Charge transfer with three strictly correlated electrons on 10 sites of a face-centred cubic lattice

A finite lattice model has three electrons, at most two per site. With coordinates in units of 1/√2, the sites are A (2,0,0), B (1,1,0), C (1,0,1), D (5,0,1), E (2,1,1), F (1,2,1), G (0,0,2), H (4,0,2), J (1,1,2), K (3,1,2). The softened Coulomb pair energy 500/√(r² + 4) is rounded to w = 224, 204, 189, 177, 167, 151, 144, 139, 134, 121 at squared distances r² = 1, 2, 3, 4, 5, 7, 8, 9, 10, 13. A pair on one site has w = 250. For 0 ≤ x ≤ 0.5 the mean occupations are ρ = A 0.3, B 0.4, C 0.3, D x, E 0.5 − x, F 0.7 − x, G 0.1 + x, H 0.2, J 0.3, K 0.2. A plan is a mixture of configurations (lists of occupied sites) with these means, and V(x) is the least mean repulsion of any plan.

The pair energies are
    A   B   C   D   E   F   G   H   J   K
A 250 224 224 167 224 189 177 177 189 189
B     250 224 139 224 224 189 151 204 177
C         250 144 224 204 224 167 224 189
D             250 167 134 121 224 139 189
E                 250 224 189 189 224 224
F                     250 189 151 224 189
G                         250 144 224 167
H                             250 167 224
J                                 250 204
K                                     250

Lower bounds. For a potential u on the sites, let c be the least of repulsion minus summed u over the 210 configurations. Averaging over a plan gives V(x) ≥ c + Σ u_i ρ_i(x), a line of slope u_D + u_G − u_E − u_F. Each u below is optimal at the stated x, and a configuration that attains c is in brackets.
1. At x = 0, u = (125, 144, 140, 0, 170, 139, 85, 40, 135, 100) has c = 637 − 434 = 203 (AEF) and Σuρ = 396.4 − 224x, so V ≥ 599.4 − 224x.
2. At x = 0.5, u = (113, 113, 138, 0, 141, 106, 98, 35, 131, 84) has c = 590 − 352 = 238 (AEG) and Σuρ = 338.1 − 149x, so V ≥ 576.1 − 149x.
3. Lines 1 and 2 cross at x ≈ 0.31, where u = (117, 117, 142, 0, 155, 120, 98, 40, 145, 98) has c = 590 − 370 = 220 (AEG) and Σuρ = 366.9 − 177x, so V ≥ 586.9 − 177x.
4. Lines 1 and 3 cross at x ≈ 0.27, where u = (130, 142, 143, 0, 167, 132, 86, 40, 133, 98) has c = 590 − 383 = 207 (AEG) and Σuρ = 390.7 − 213x, so V ≥ 597.7 − 213x.
5. Lines 2 and 3 cross at x ≈ 0.39, where u = (113, 113, 138, 0, 146, 111, 98, 40, 136, 89) has c = 590 − 357 = 233 (AEG) and Σuρ = 347.6 − 159x, so V ≥ 580.6 − 159x.
6. Lines 1 and 4 cross at x ≈ 0.15, where u = (128, 144, 143, 0, 170, 136, 85, 40, 135, 100) has c = 637 − 434 = 203 (AEF) and Σuρ = 396.1 − 221x, so V ≥ 599.1 − 221x.
7. Lines 4 and 6 cross at x ≈ 0.18, where u = (129, 142, 143, 0, 168, 133, 86, 40, 134, 99) has c = 637 − 431 = 206 (AEJ) and Σuρ = 392.1 − 215x, so V ≥ 598.1 − 215x.

Upper bounds. At both ends, and wherever the highest line changes, a plan attains it:
x = 0: 0.2 AEF + 0.2 CFK + 0.1 AFJ + 0.1 BEG + 0.1 BEJ + 0.1 BFH + 0.1 BHJ + 0.1 CEF costs 0.2·637 + 0.2·582 + 0.1·602 + 0.1·602 + 0.1·652 + 0.1·526 + 0.1·522 + 0.1·652 = 599.4.
Lines 1 and 6, x = 0.3/3 = 0.1: 0.2 AEF + 0.2 BEG + 0.2 BHJ + 0.2 CFK + 0.1 AFJ + 0.1 CDF costs 0.2·637 + 0.2·602 + 0.2·522 + 0.2·582 + 0.1·602 + 0.1·482 = 577.
Lines 6 and 7, x = 1/6: 0.2 BEG + 1/6 AFJ + 1/6 CDF + 2/15 AFK + 2/15 BHJ + 1/15 BCK + 1/15 CFH + 1/15 EEG costs 0.2·602 + (1/6)·602 + (1/6)·482 + (2/15)·567 + (2/15)·522 + (1/15)·590 + (1/15)·522 + (1/15)·628 = 8434/15.
Lines 7 and 4, x = 0.4/2 = 0.2: 0.2 BEG + 0.2 CDF + 0.1 AEJ + 0.1 AFJ + 0.1 AFK + 0.1 BGK + 0.1 BHJ + 0.1 CFH costs 0.2·602 + 0.2·482 + 0.1·637 + 0.1·602 + 0.1·567 + 0.1·533 + 0.1·522 + 0.1·522 = 555.1.
Lines 4 and 3, x = 10.8/36 = 0.3: 0.3 CDF + 0.2 AEG + 0.2 BGK + 0.2 BHJ + 0.1 AFJ costs 0.3·482 + 0.2·590 + 0.2·533 + 0.2·522 + 0.1·602 = 533.8.
Lines 3 and 5, x = 6.3/18 = 0.35: 0.25 CDF + 0.2 BHJ + 0.15 AEG + 0.15 BGK + 0.1 AFG + 0.05 AGK + 0.05 BDJ + 0.05 CDJ costs 0.25·482 + 0.2·522 + 0.15·590 + 0.15·533 + 0.1·555 + 0.05·533 + 0.05·482 + 0.05·507 = 524.95.
Lines 5 and 2, x = 4.5/10 = 0.45: 0.2 BGH + 0.15 AGK + 0.15 BDJ + 0.15 CDF + 0.15 CDJ + 0.1 AFG + 0.05 AEG + 0.05 BGK costs 0.2·484 + 0.15·533 + 0.15·482 + 0.15·482 + 0.15·507 + 0.1·555 + 0.05·590 + 0.05·533 = 509.05.
x = 0.5: 0.2 AGK + 0.2 BGH + 0.2 CDJ + 0.1 AFG + 0.1 BDG + 0.1 BDJ + 0.1 CDF costs 0.2·533 + 0.2·484 + 0.2·507 + 0.1·555 + 0.1·449 + 0.1·482 + 0.1·482 = 501.6.
Mixing neighbouring plans attains it in between, so V is exact throughout. Its greatest sag below its end-to-end chord is 6.92, and relative to that the largest gap was 30% with 2 lines, 18% with 3, 9.3% with 4, 2.4% with 5 and 0.72% with 6.

At a kink two potentials are optimal, so their difference stops a combination of counts n from fluctuating:
x | slope | in every optimal plan
0.1 | −224 → −221 | n(AC) − n(F) = 0
1/6 | −221 → −215 | n(AG) − n(JK) − 2n(BE) − 3n(F) = −3
0.2 | −215 → −213 | n(A) − n(EFJK) = −1
0.3 | −213 → −177 | 12n(GJ) − n(C) − 12n(EF) − 13n(A) − 25n(B) = −13, and also n(BEF) = 1
0.35 | −177 → −159 | 9n(DGH) + 5n(ABC) = 14
0.45 | −159 → −149 | n(ABCDG) = 2
For any bias b between −213 and −177, V(x) − bx is least at x = 0.3.